Two-photon Rabi model with a Kerr term: can a converged truncation be trusted?

A doublet (σz = ±1, σ₊ = σ₋† = |↑⟩⟨↓|) couples to an untruncated oscillator a. In units of a's quantum,
H = a†a + 4σz + 0.001a†²a² + 0.6(a² + a†²)(σ₊ + σ₋).
Among the states that H connects to |0,↓⟩ (no quanta), the lowest level seems to settle when a few are kept. Is that plateau the sector's ground energy?

Bounds are rounded outwards (lower ones down, upper ones up). Gaps and percentages come from the printed numbers.

a²σ₊ annihilates |0,↓⟩, and a†²σ₊ and a†²σ₋ alternately generate |0,↓⟩, |2,↑⟩, |4,↓⟩, |6,↑⟩, |8,↓⟩, …. In this chain d(n) = ⟨n|H|n⟩ and β(n) = ⟨n−1|H|n⟩², counting sites from 0.
|4j,↓⟩: d(2j) = 4j − 4 + 0.001(4j)(4j−1) = 0.016j² + 3.996j − 4, β(2j) = 0.36(4j)(4j−1).
|4j+2,↑⟩: d(2j+1) = (4j+2) + 4 + 0.001(4j+2)(4j+1) = 0.016j² + 4.012j + 6.002, β(2j+1) = 0.36(4j+2)(4j+1).
Thus d = −4, 6.002, 0.012, 10.03, 4.056, 14.09, 8.132, 18.182, … and β = 0, 0.72, 4.32, 10.8, 20.16, 32.4, 47.52, 65.52, ….

Cut after sites 1, 2, 3, 4, 6 and 8, the chain gives the upper bounds −4.071474, −4.079769, −4.081947, −4.082566, −4.082911 and −4.082995.

Further along, a flat wave of alternating sign has about this energy:
n | (d(n) + d(n+1))/2 | β(n+1) | β(n+2) | mean d minus both √β
2 | 5.021 | 10.8 | 20.16 | −2.76
4 | 9.073 | 32.4 | 47.52 | −3.51
10 | 21.421 | 166.32 | 198.72 | −5.57
20 | 42.641 | 619.92 | 681.12 | −8.36
40 | 87.481 | 2391.12 | 2509.92 | −11.5
100 | 241.201 | 14616.72 | 14908.32 | −1.80
200 | 561.401 | 58032.72 | 58612.32 | 78.4
400 | 1441.801 | 231264.72 | 232420.32 | 479

For any weight q > 0, a link can lower the energy by at most qψ(n)² + (β/q)ψ(n−1)², by a completed square. So H ≥ diag R, with R(n) = d(n) − q(n) − β(n+1)/q(n+1) and q(0) = 0. The weights q(2j) = 0.6(4j) and q(2j+1) = 0.64(4j+2) give
R(2j) = 0.016j² + 3.996j − 4 − 0.6(4j) − 0.5625(4j+1) = 0.016j² − 0.654j − 4.5625,
R(2j+1) = 0.016j² + 4.012j + 6.002 − 0.64(4j+2) − 0.6(4j+3) = 0.016j² − 0.948j + 2.922.
So the lowest energy is E ≥ R(40) = −11.2425.

Now keep up to 91 sites exact. For the tail, q(2j) = 0.6(4j) and q(2j+1) = 0.625(4j+2) give
R(2j) = 0.016j² + 3.996j − 4 − 0.6(4j) − 0.576(4j+1) = 0.016j² − 0.708j − 4.576,
R(2j+1) = 0.016j² + 4.012j + 6.002 − 0.625(4j+2) − 0.6(4j+3) = 0.016j² − 0.888j + 2.952.
Positive Schur pivots on those sites prove each lower bound. With S = d(0) − E ≈ 6.28:
last site kept | lower (pivots) | upper (chain cut there) | gap/S | time
11 | −12.41 (tail) | −4.08 | 1.3 | 4 ms
22 | −12.41 (tail) | −5.32 | 1.1 | 6 ms
36 | −12.41 (tail) | −7.90 | 0.72 | 7 ms
53 | −12.03 (tail) | −9.71 | 0.37 | 9 ms
71 | −10.308 | −10.255 | 0.0084 | 10 ms
90 | −10.279990 | −10.279939 | 8.1e-6 | 10 ms
(tail): set by the least R further out.

So the plateau is misleading: E lies at least 6.19 below −4.082995. The last trial state peaks on site 48, |96,↓⟩, with ⟨a†a⟩ ≈ 98.9 and ⟨σz⟩ ≈ −0.034, where the chain cut after site 8 has ⟨a†a⟩ ≈ 0.0422 and ⟨σz⟩ ≈ −0.980 (uncertified). The first bound is short by 15% of S.